Exactly solvable pieces for the spin-1 Heisenberg model on the columnar dimer square lattice, J = (1, 3/4, 1/2)

Spins 1 sit on the infinite columnar dimer square lattice. Its 2D cell has two sites (A1, A2), and A2(−1,0) is A2 shifted by (−1,0) cells. Each cell's four bonds form three symmetry classes:
class 1, J₁ = 1: A1–A2 (making dimers)
class 2, J₂ = 3/4: A1–A2(−1,0) (making dimers)
class 3, J₃ = 1/2: A1–A1(0,1), A2–A2(0,1) (making chains)
H = Σ J Sᵢ·Sⱼ counts each bond once, with ħ = 1. Bound the ground-state energy per site, e.

Decimal bounds are rounded outwards (lower ones down, upper ones up). Gaps and percentages come from the printed numbers.

Let cₖ be the mean of ⟨S·S⟩ over class k. The classes have 1/2, 1/2 and 1 bonds per site, so e = (1/2)c₁ + (3/8)c₂ + (1/2)c₃. An operator inequality on a small piece, averaged over its symmetry copies, constrains c₁, c₂ and c₃ in any state. Minimizing e under such constraints gives a lower bound. A piece's sites are numbered as listed, and a sum of spins shares its letter with its quantum number.

Single bonds allow −2 ≤ c₁, c₂, c₃ ≤ 1, so e ≥ −11/4, with the optimum c = (−2, −2, −2).

Stars.
(a) On the two-arm star {A1, A2, A2(−1,0)}, K = S₂+S₃ and T = S₁+K give S₁·K = (1/2)T(T+1) − (1/2)K(K+1) − 1, with minimum −3 at (K, T) = (2, 1) (next −2 at (1, 0), then −1 at (1, 1) and (2, 2)). Its bonds 1–2 (class 1) and 1–3 (class 2) give c₁ + c₂ ≥ −3, which the last optimum's −4 violates.
(b) On the three-arm star {A1, A2, A1(0,1), A1(0,−1)}, K = S₂+S₃+S₄ and T = S₁+K give S₁·K = (1/2)T(T+1) − (1/2)K(K+1) − 1, with minimum −4 at (K, T) = (3, 2) (next −3 at (2, 1), then −2 at (1, 0)). Its bonds 1–2 (class 1) and 1–3, 1–4 (class 3) give c₁ + 2c₃ ≥ −4, which the last optimum's −6 violates.
(c) The three-arm star {A1, A2, A1(0,1), A2(−1,0)} has the levels of (b). Its bonds 1–2 (class 1), 1–4 (class 2) and 1–3 (class 3) give c₁ + c₂ + c₃ ≥ −4, which the last optimum's −6 violates.
By (a), (b) and (c), e = (1/8)(c₁ + c₂) + (1/8)(c₁ + 2c₃) + (1/4)(c₁ + c₂ + c₃) ≥ −3/8 − 1/2 − 1 = −15/8, now at c = (−2, −1, −1).

Complete multipartite pieces.
(d) On the square {A1, A2(0,1), A2, A1(0,1)} (opposite corners first), K = S₁+S₂, L = S₃+S₄ and T = K+L give K·L = (1/2)T(T+1) − (1/2)L(L+1) − (1/2)K(K+1), with minimum −6 at (K, L, T) = (2, 2, 0) (next −5 at (2, 2, 1)). Its bonds 1–3, 2–4 (class 1) and 1–4, 2–3 (class 3) give 2c₁ + 2c₃ ≥ −6, which the last optimum's −6 just meets.
They gain nothing, as c = (−2, −1, −1) still satisfies both inequalities kept for these pieces. The other is 2c₂ + 2c₃ ≥ −6, from equal weights on the square {A1, A2(−1,1), A1(0,1), A2(−1,0)} (opposite corners first).

Trial states give upper bounds.
Put A2 down and A1 up, reversing with each step along the second axis. Then 1 of 1, 1 of 1 and 2 of 2 bonds are antiparallel, so c = (−1, −1, −1) and e ≤ −11/8 = −1.375.
On each antiparallel bond, with i up and j down, now apply exp(−2iθ SˣᵢSʸⱼ), and write s = sin θ, u = cos θ. These gates commute, and a partner of spin S shortens a site's mean spin by u^(2S). Summing 2S over a site's partners gives m = 8. With g = uᵐ⁻¹, a gated bond's ⟨S·S⟩ is multiplied by gᵢgⱼ + s(gᵢ + gⱼ):
  c₁ = −u¹⁴ − 2su⁷
  c₂ = −u¹⁴ − 2su⁷
  c₃ = −u¹⁴ − 2su⁷
At s = 0.13, c ≈ (−1.1325, −1.1325, −1.1325) and e ≤ −1.5571.

Each row keeps the pieces above it, except in the last column. Gaps run from the exact fractions above to the −1.5571 of the gated state, relative to its magnitude.
pieces added | inequalities kept for these pieces (the strongest for each left side) | e ≥ | gap | e ≥ from these and single bonds
single bonds | 6 | −2.7500 | 77% | −2.7500
stars | 8 | −1.8750 | 20% | −1.8750
complete multipartite pieces | 2 | −1.8750 | 20% | −2.2500
The last column also rests on:
  for complete multipartite pieces, e = (3/8)c₂ + (1/4)(2c₁ + 2c₃) ≥ −3/4 − 3/2 = −9/4
Of the inequalities kept in all rows together, five aren't printed above, as no bound in the table needs them.

So −1.8750 ≤ e ≤ −1.5571. The gated state leaves slack 0.7350 in (a), 0.6025 in (b) and 0.6025 in (c). Multiplied by 1/8, 1/8 and 1/4, that is 29%, 24% and 47% of the gap of 0.3179. With e ≤ −1.5571, single bonds and the lettered inequalities force c₁ ≤ 0.386; c₂ ≤ −0.152; c₃ ≤ −0.364.

Varying J₃ alone also uses:
  2c₃ ≥ −3, from equal weights on the two-arm star {A1, A1(0,1), A1(0,−1)}
  c₁ + c₂ + 2c₃ ≥ −5, from equal weights on the four-arm star {A1, A2, A1(0,1), A1(0,−1), A2(−1,0)}
The bound is then a broken line:
J₃ | optimal c | e ≥
0 to 1 | (−2, −1, −1) | −11/8 − J₃
1 to 2 | (−1, −1, −3/2) | −7/8 − (3/2)J₃